Ising model on the Shastry–Sutherland lattice, with J₁, J₂, J₃, J₄, J₆ and h

The infinite Shastry–Sutherland lattice has sites (1,−2), (−2,−1), (2,1), (−1,2), repeated with periods (6,0) and (0,6), with metric R² = x² + y². Each site has a spin σ = ±1, and H = Σ J σᵢσⱼ − Σ h σᵢ, counting each pair once, with couplings labelled by symmetry class.

class | R² | example | pairs per site
1 | 8 | (4,−1) to (2,1) | 1/2
2 | 10 | (2,1) to (−1,2) | 2
3 | 20 | (−2,−1) to (2,1) | 1
4 | 32 | (1,−2) to (5,2) | 1/2
6 | 36 | (−4,1) to (2,1) | 2

Bound the ground-state energy per site, E₀, for (J₁, J₂, J₃, J₄, J₆, h) = (3, 1, 1, −1, 1, 5), (10, 7, 6, −2, 1, 11), (12, −12, 8, 6, 7, 19) and (10, 5, 2, −3, 3, 3).

With spatial averages M = ⟨σ⟩ and C = ⟨σᵢσⱼ⟩, the energy per site is E = (1/2)J₁C₁ + 2J₂C₂ + J₃C₃ + (1/2)J₄C₄ + 2J₆C₆ − hM. An inequality that holds in every state of a small cluster can be averaged over all the cluster's symmetry images. That makes it a linear constraint on these moments in any configuration, periodic or not. Below, a, b, c, … are the values on a cluster's sites, in order, and brackets give the classes of their pairs. Each step adds a constraint that the last optimum violates, and minimizes E again. The steps were picked from a wider search, with the final certificate known.

For (3, 1, 1, −1, 1, 5), E = −5M + (3/2)C₁ + 2C₂ + C₃ − (1/2)C₄ + 2C₆. Term by term, E ≥ −12 at the moments (M, C₁, C₂, C₃, C₄, C₆) = (1, −1, −1, −1, 1, −1).
On the pair a (−4,1), b (2,1) [in class 6], L₁ = ⟨(1−a)(1−b)⟩ = 1 − 2M + C₆ ≥ 0. It was −2 at the last optimum; now linear programming gives E ≥ −8 at (1, −1, −1, −1, 1, 1).
On (4,−1), (2,1) [in class 1], L₂ = ⟨(1−a)(1−b)⟩ = 1 − 2M + C₁ ≥ 0. It was −2; now E ≥ −7 at (0, −1, −1, −1, 1, −1).
On the triangle a (1,−2), b (−1,2), c (1,4) [bc in class 1; ab in 3; ac in 6], ⟨(a+b+c)²⟩ = 3 + 2C₁ + 2C₃ + 2C₆ ≥ 1, as the sum is odd, so L₃ = 1 + C₁ + C₃ + C₆ ≥ 0. It was −2; now E ≥ −6 at (1/2, 0, −1, −1, 1, 0).
On (2,1), (−1,2) [in class 2], L₄ = ⟨(1−a)(1−b)⟩ = 1 − 2M + C₂ ≥ 0. It was −1; now E ≥ −5 at (0, −1, −1, 1, 1, −1).
On (1,−2), (−1,2), (5,2) [ab in 3; ac in 4; bc in 6], (b+c−a)² ≥ 1 gives L₅ = 1 − C₃ − C₄ + C₆ ≥ 0. It was −2; now E ≥ −13/3 at (1/3, −1/3, −1/3, −1/3, 1, −1/3).
On a (1,−2), b (2,1), c (−1,2), d (1,4) [cd in 1; ab, bc, bd in 2; ac in 3; ad in 6], ⟨(a+b+c+d−1)²⟩ = 5 − 8M + 2C₁ + 6C₂ + 2C₃ + 2C₆ ≥ 1, so L₆ = 2 − 4M + C₁ + 3C₂ + C₃ + C₆ ≥ 0. It was −4/3; now E ≥ −31/9 at (1/3, −1/3, 1/9, −1/3, 1, −1/3).
The certificate is E + 31/9 = (7/9)L₁ + (7/18)L₂ + (4/9)L₃ + (1/9)L₅ + (2/3)L₆ + (7/18)(1 − C₄), in which no term is negative. From above, a search of periodic cells suggests σ = −1 only at (4,−7), (−4,−5), (−7,−4), (1,−2), (10,−1), (2,1), (5,2), (−5,4), (−2,5), (8,7), (−1,8), (7,10), with periods (18,0), (0,18) (36-site cell). Per cell 12 of 18, 32 of 72, 24 of 36, 0 of 18 and 48 of 72 pairs are antiparallel, which matches the optimum, so E₀ = −31/9.
Relative to the ordering energy (a uniformly random configuration’s energy minus this one’s), 31/9, the gap went 248%, 132%, 103%, 74%, 45%, 26%, 0, and dropping one constraint reopens it to 45% (L₁), 16% (L₂), 26% (L₃), 6.5% (L₅) or 26% (L₆). For general couplings the multipliers are (3J₃ + 6J₆ + 3h − 3J₁ − 8J₂)/9 on L₁, (6J₁ − 8J₂ − 6J₃ − 12J₆ + 3h)/18 on L₂, (3J₁ − 4J₂ + 6J₃ + 12J₆ − 3h)/18 on L₃, (3J₁ + 8J₂ − 12J₃ + 12J₆ − 3h)/18 on L₅, 2J₂/3 on L₆ and (12J₃ + 3h − 3J₁ − 8J₂ − 9J₄ − 12J₆)/18 on (1 − C₄). Varying h alone, the proof holds for 8/3 ≤ h ≤ 17/3.

For (10, 7, 6, −2, 1, 11), E = −11M + 5C₁ + 14C₂ + 6C₃ − C₄ + 2C₆. With L₁ to L₆, E ≥ −37/2 at (−1/2, −1, −1, −1, 1, 1).
On the square a (1,−2), b (−2,−1), c (2,1), d (−1,2) [ab, ac, bd, cd in 2; ad, bc in 3], ⟨(a+b+c+d−1)²⟩ = 5 − 8M + 8C₂ + 4C₃ ≥ 1, so L₇ = 1 − 2M + 2C₂ + C₃ ≥ 0. It was −1; now E ≥ −29/2 at (−1/2, −1, −1, 0, 1, 0).
On (4,−1), (−1,2), (1,4) [bc in 1; ab, ac in a further class 5, with R² = 34], (b+c−a)² ≥ 1 gives 1 + C₁ − 2C₅ ≥ 0. On a (1,−2), b (−2,−1), c (2,1), d (−1,2), e (1,4) [de in 1; ab, ac, bd, cd, ce in 2; ad, bc in 3; be in 5; ae in 6], ⟨(a+b+c+d+e)²⟩ = 5 + 2C₁ + 10C₂ + 4C₃ + 2C₆ + 2C₅ ≥ 1, so 2 + C₁ + 5C₂ + 2C₃ + C₆ + C₅ ≥ 0. Adding these two with weights 1 and 2 cancels C₅ and leaves L₈ = 5 + 3C₁ + 10C₂ + 4C₃ + 2C₆ ≥ 0. It was −8; now E ≥ −73/7 at (1/7, −5/7, −5/7, 5/7, 1, 5/7).
On a (5,−4), b (1,−2), c (7,−2), d (4,−1), e (2,1), f (−1,2), g (5,2), k (1,4), add these lines, whose means follow the arrows:
  −(a + b + c + d + e + f + g + k) → −8M
  ac + de + fk → 3C₁
  ad + bd + be + cd + dg + ef + eg + ek → 8C₂
  ab + bf + cg + gk → 4C₃
  −bg → −C₄
Over 2⁸ states the least sum is −6, so L₉ = 6 − 8M + 3C₁ + 8C₂ + 4C₃ − C₄ ≥ 0. It was −8/7; now E ≥ −505/53 at (5/53, −43/53, −11/53, −3/53, 49/53, −7/53).
On a (−1,−4), b (1,−2), c (−2,−1), d (4,−1), e (−4,1), f (2,1), g (−1,2), k (1,4), add:
  −8(a + d + e + k) − 16(b + c + f + g) → −96M
  11(ab + ce + df + gk) → 44C₁
  16(bc + bf + cg + fg) + 10(ac + bd + eg + fk) → 104C₂
  16(bg + cf) → 32C₃
  10(ag + bk + cd + ef) → 40C₆
  af + be + ck + dg − (ad + ae + dk + ek) → 0, in class 5
Over 2⁸ states the least sum is −68, so L₁₀ = 17 − 24M + 11C₁ + 26C₂ + 8C₃ + 10C₆ ≥ 0. It was −72/53; now E ≥ −85/9 at (1/9, −1/3, −1/3, −1/9, 1, −1/9).
The certificate is E + 85/9 = (11/18)L₆ + (25/72)L₈ + (31/36)L₉ + (5/72)L₁₀ + (5/36)(1 − C₄). Take σ = −1 only at (−2,−7), (−4,−5), (−7,−4), (5,−4), (1,−2), (10,−1), (−4,1), (2,1), (5,2), (7,4), (−2,5), (10,5), (2,7), (−7,8), (1,10), (7,10), with periods (18,0), (0,18) (36-site cell). Per cell 12 of 18, 48 of 72, 20 of 36, 0 of 18 and 40 of 72 pairs are antiparallel, which matches the optimum, so E₀ = −85/9.
Relative to the ordering energy, 85/9, the gap went 96%, 54%, 10%, 0.89%, 0, and dropping one constraint reopens it to 24% (L₈), 10% (L₉) or 0.89% (L₁₀). Dropping just L₆ costs nothing. The simpler choice of σ = −1 only where y ≡ 1, 4, 7, 11, 14 mod 18 (12-site cell) has moments (1/6, −2/3, −1/6, −1/3, 0, 1/3), so the certificate's nonzero terms are L₆ = 1/6, L₈ = 2/3, L₁₀ = 2 and 1 − C₄ = 1, and it lies (11/18)·(1/6) + (25/72)·(2/3) + (5/72)·2 + (5/36)·1 = 11/18 above the lower bound.

For (12, −12, 8, 6, 7, 19), E = −19M + 6C₁ − 24C₂ + 8C₃ + 3C₄ + 14C₆. With L₁ to L₁₀, E ≥ −89/2 at (1/2, 0, 1, −1, −1, 0).
On (1,−2), (2,1), (1,4) [ab, bc in 2; ac in 6], (a−b+c)² ≥ 1 gives L₁₁ = 1 − 2C₂ + C₆ ≥ 0. It was −1; now E ≥ −34 at (1, 1, 1, −1, −1, 1).
On (−2,−1), (2,1) [in class 3], L₁₂ = ⟨(1−a)(1−b)⟩ = 1 − 2M + C₃ ≥ 0. It was −2; now E ≥ −27 at (0, −1, 1, −1, −1, 1).
On the sites of L₆, ⟨(a−b+c+d−1)²⟩ = 5 − 4M + 2C₁ − 6C₂ + 2C₃ + 2C₆ ≥ 1, so L₁₃ = 2 − 2M + C₁ − 3C₂ + C₃ + C₆ ≥ 0. It was −2; now E ≥ −118/5 at (1/5, 1/5, 1/5, −3/5, −1, −3/5).
On a (1,−2), b (−1,2), c (5,2), d (1,4) [bd in 1; ab, cd in 3; ac in 4; ad, bc in 6], ⟨(a+b+c+d−1)²⟩ = 5 − 8M + 2C₁ + 4C₃ + 2C₄ + 4C₆ ≥ 1, so L₁₄ = 2 − 4M + C₁ + 2C₃ + C₄ + 2C₆ ≥ 0. It was −2; now E ≥ −104/5 at (3/5, 3/5, 3/5, 1/5, −1, 1/5).
On (1,−2), (5,2) [in class 4], L₁₅ = ⟨(1−a)(1−b)⟩ = 1 − 2M + C₄ ≥ 0. It was −6/5; now E ≥ −136/7 at (3/7, 3/7, 3/7, −1/7, −1/7, −1/7).
On a (1,−2), b (2,1), c (−1,2), d (5,2) [ab, bc, bd in 2; ac in 3; ad in 4; cd in 6], ⟨(a−b+c+d−1)²⟩ = 5 − 4M − 6C₂ + 2C₃ + 2C₄ + 2C₆ ≥ 1, so L₁₆ = 2 − 2M − 3C₂ + C₃ + C₄ + C₆ ≥ 0. It was −4/7; now E ≥ −58/3 at (1/3, −1/3, 1/3, 1/3, −1/3, −1/3).
On a (1,−2), b (−2,−1), c (−4,1), d (2,1), e (−1,2), f (5,2), g (1,4), k (−2,5), add:
  −(g + k) − 2(c + f) − 3(a + b) → −12M
  3eg + 2bc → 5C₁
  2ab − (ad + be) − 2(ce + df + gk) − 3(dg + ek) − 4de → −16C₂
  2(ck + fg) + ae + bd → 6C₃
  3dk + 2af → 5C₄
  2(ag + bk + cd + ef) → 8C₆
  ac − cg → 0, in class 5
  bf − fk → 0, in a further class 7, with R² = 58
Over 2⁸ states the least sum is −12, so L₁₇ = 12 − 12M + 5C₁ − 16C₂ + 6C₃ + 5C₄ + 8C₆ ≥ 0. It was −4/3; now E ≥ −19 at (1/3, 0, 1/3, 0, 0, −1/3).
The certificate is E + 19 = (3/2)L₁ + 4L₁₁ + (7/2)L₁₃ + (5/4)L₁₄ + (1/2)L₁₆ + (1/4)L₁₇. Take σ = −1 only where 3x + 2y ≡ 1, 2, 5, 8, 28, 31, 34, 35 mod 36 (24-site cell). Per cell 6 of 12, 16 of 48, 12 of 24, 6 of 12 and 32 of 48 pairs are antiparallel, which matches the optimum, so E₀ = −19.
Relative to the ordering energy, 19, the gap went 134%, 79%, 42%, 24%, 9.5%, 2.3%, 1.8%, 0, and dropping one constraint reopens it to 3.5% (L₁), 14% (L₁₁), 12% (L₁₃), 5.3% (L₁₄), 1.1% (L₁₆) or 1.8% (L₁₇). As C₄ = −(1/2)L₁₁ − L₁₃ − (1/4)L₁₄ + (1/4)L₁₇, any configuration within ε of E₀ has −(2/7)ε ≤ C₄ ≤ ε.

For (10, 5, 2, −3, 3, 3), E = −3M + 5C₁ + 10C₂ + 2C₃ − (3/2)C₄ + 6C₆. With L₁ to L₁₇, E ≥ −107/10 at (−4/15, −1, −2/5, 1, −1, −1).
On the sites of L₁₁, (a+b+c)² ≥ 1 gives L₁₈ = 1 + 2C₂ + C₆ ≥ 0. It was −4/5; now E ≥ −19/2 at (−2/21, −1, −2/7, 3/7, 1/7, −3/7).
On (2,1), (−1,2), (1,4) [bc in 1; ab, ac in 2], (a+b+c)² ≥ 1 gives L₁₉ = 1 + C₁ + 2C₂ ≥ 0. It was −4/7; now E ≥ −35/4 at (0, −1/2, −1/4, 0, 1/2, −1/2).
The certificate is E + 35/4 = (7/4)L₃ + (3/2)L₅ + (3/16)L₈ + (1/8)L₁₀ + (9/8)L₁₈ + (21/16)L₁₉. Take σ = −1 only where 2x + 3y ≡ 1, 2, 4, 5, 7, 8, 10, 11 mod 24 (16-site cell). Per cell 6 of 8, 20 of 32, 8 of 16, 2 of 8 and 24 of 32 pairs are antiparallel, which matches the optimum, so E₀ = −35/4.
Relative to the ordering energy, 35/4, the gap went 22%, 8.6%, 0, and dropping one constraint reopens it to 17% (L₃), 20% (L₅), 2.9% (L₈), 2.1% (L₁₀), 8.6% (L₁₈) or 8.6% (L₁₉). For general couplings the multipliers are (3J₁ − 6J₂ + 3J₄ + 12J₆ − 2h)/12 on L₃, −J₄/2 on L₅, (6J₂ + 12J₃ − 3J₁ − 9J₄ − 12J₆ − 2h)/48 on L₈, h/24 on L₁₀, (6J₂ + 15J₄ + 36J₆ − 3J₁ − 12J₃ − 4h)/24 on L₁₈ and (21J₁ + 6J₂ − 36J₃ + 15J₄ − 12J₆ − 8h)/48 on L₁₉. Varying h alone, the proof holds for 0 ≤ h ≤ 15/2.

The searches whose results were kept took 1 s.